The fourth P° level of four bosons on a centre of charge 4, by projecting the repulsion

Four identical spinless bosons of unit mass and charge −1 move around a fixed charge Z = 4. In the continuum and in atomic units, H = Σᵢ(pᵢ²/2 − 4/rᵢ) + Σᵢ<ⱼ 1/rᵢⱼ. The sector P° has L = 1 and odd parity, with multiplets at E₁ ≤ E₂ ≤ …. Enclose E₄.

Bounds and ranges are rounded outwards (lower ends down, upper ends up), with levels without repulsion and the blocks' levels rounded down. The shares kept and each step's gap come from the printed numbers.

Without repulsion the orbitals lie at −8/n², and P° begins with 1s³2p at −26; 1s³3p at −24.889; 1s³4p at −24.5; 1s³5p at −24.32; 1s³6p at −24.223. So E₄ ≥ −24.32. As Z → ∞ the fourth level becomes 1s³5p. The hydrogenic Slater integrals of 1s³5p, in units of Z, are F⁰ = 5/8 for 1s²; F⁰ = 0.03949, G¹ = 0.002787 for 1s5p.

For a projector P on pair functions, Cauchy–Schwarz gives 1/r₁₂ ≥ P(P r₁₂ P)⁻¹P (Bazley). With a single function this replaces ⟨1/r₁₂⟩ by 1/⟨r₁₂⟩. At Z = 4 the six pairs of 1s³5p P° are:
pair | number | ⟨1/r₁₂⟩ | ⟨r₁₂⟩ | share kept
1s² S | 3 | F⁰ = 2.500 | 0.5469 | 73%
1s5p P° | 3 | F⁰ + G¹/3 = 0.1617 | 9.134 | 68%
Summed over pairs, that keeps 5.81 of a repulsion of 7.99.

Let P cover all pairs from 1s, 2p–5p, so that a boson outside this set feels no repulsion. Lower all omitted orbitals of each l to the first of them, written for instance ≥6p (Fox). This comparison Hamiltonian splits into blocks. The inner block, with all four in the set, has 44 states, starting at −18.611, −18.526, −18.373 and −17.563. The others have infinitely degenerate levels. Here are the lowest few, one for each symmetry of the core, which is named by its largest component:
1s³ S + ≥6p: −18.480 − 8/36 ≥ −18.703
1s²2p P° + ≥2s: −14.688 − 8/4 ≥ −16.688
1s² S + ≥2s, ≥6p: −14.160 − 8/4 − 8/36 ≥ −16.383
The first undercuts −17.563, so E₄ ≥ −18.703.

Next we add hydrogenic shells or compact orbitals r^(l+j) exp(−8r), j = 0, 1, …, whose one-boson levels are also replaced by lower bounds. Compact (1,1) means one s and one p in all. At each step E₄ lies above the lesser of the two block columns, and below full CI in the same orbitals, all verified in interval arithmetic. Gaps are relative to 7.006, the best CI energy's rise above −24.32, and times leave out the integrals and the other moves.
step | added | states | inner block's fourth level | lowest other block | CI | gap | seconds | other moves tried, and their gaps
1 | 1s, 2p–5p | 44 | −17.563 | S + ≥6p at −18.703 | −14.515 | 60% | 0.07 | –
2 | 6p–7p | 132 | −18.453 | S + ≥8p at −18.603 | −16.469 | 30% | 0.04 | compact (1,1): 45%
3 | compact (1,1) | 420 | −17.836 | S + ≥8p at −17.985 | −16.750 | 18% | 0.1 | 8p–9p: 29%
4 | compact (2,2,1) | 1632 | −17.530 | S + ≥8p at −17.679 | −17.062 | 8.8% | 0.3 | 8p–9p: 16%
5 | compact (3,3,2,1) | 4902 | −17.409 | S + ≥8p at −17.559 | −17.191 | 5.3% | 0.7 | 8p–9p: 7.4%
6 | compact (5,4,3,2) | 13184 | −17.359 | S + ≥8p at −17.510 | −17.250 | 3.7% | 1.9 | 8p–9p: 3.8%
7 | 8p–9p | 19602 | −17.402 | S + ≥10p at −17.465 | −17.306 | 2.3% | 2.5 | –
8 | compact (7,6,5,4,3) | 94606 | −17.374 | S + ≥10p at −17.436 | −17.314 | 1.7% | 29 | 10p–11p: 1.9%
Step 2 moves the limiting block's ≥6p to ≥8p, worth 8(1/36 − 1/64) = 0.0972, and the bound, now set by S + ≥8p, gains 0.100. Step 7 moves the limiting block's ≥8p to ≥10p, worth 8(1/64 − 1/100) = 0.0450, and the bound, now set by S + ≥10p, gains 0.045. The block S + ≥10p still limits the last step. Further shells weren't added, within the limits set on the ladder. Thus −17.436 ≤ E₄ ≤ −17.314, from step 8.

These diagnostics are uncertified, and use unrounded values. The last CI state's repulsion of 6.09 comes mainly from the pair symmetries below. The fourth column is the share that the projection misses in each step's own CI state. The last is how far the fourth inner level, whichever state that then is, falls if this symmetry's repulsion is dropped.
symmetry | pairs | repulsion | missed at steps 1–8 | fall
S | 2.99 | 5.90 | 26%, 26%, 6.5%, 2.7%, 1.8%, 1.4%, 1.4%, 0.94% | 6.64
P° | 3.00 | 0.193 | 32%, 2.5%, 2.6%, 2.4%, 2.2%, 2.1%, 0.77%, 0.57% | 0.318
In all 0.057 is missed, 98% of it in S pairs, against a last gap of 0.122 that includes a drop of 0.062 to the block S + ≥10p. Traces aside, the CI state (in brackets, the inner block's) has 2.993 (2.994) s and 1.007 (1.006) p bosons, and in unscreened orbitals it includes 31% (37%) 1s³9p, 30% (28%) 1s³8p, 13% (13%) 1s³6p and 5.6% (4.7%) 1s³7p.

The P° continuum starts at the lowest S level of three bosons, which a separate calculation puts in [−17.30, −17.29]. So E₄ is bound by 0.01 to 0.15. Step 8's other eigenvalues put E₁ in [−17.485, −17.421], E₂ in [−17.436, −17.352] and E₃ in [−17.436, −17.328]. With the inner block's next level in place of its fourth, the best step gives only E₅ ≥ −17.436, which proves no gap above E₄.

Beyond first order, Δ = E₄ + (38/25)Z² − 1.99626Z lies in [−1.102, −0.979]. Projection and CI at other charges give:
Z = 6 (1s, 2p–9p + 25 compact): E₄ in [−43.839, −43.727], Δ in [−1.097, −0.984]
Z = 10 (1s, 2p–7p + 25 compact): E₄ in [−133.247, −133.019], Δ in [−1.210, −0.981]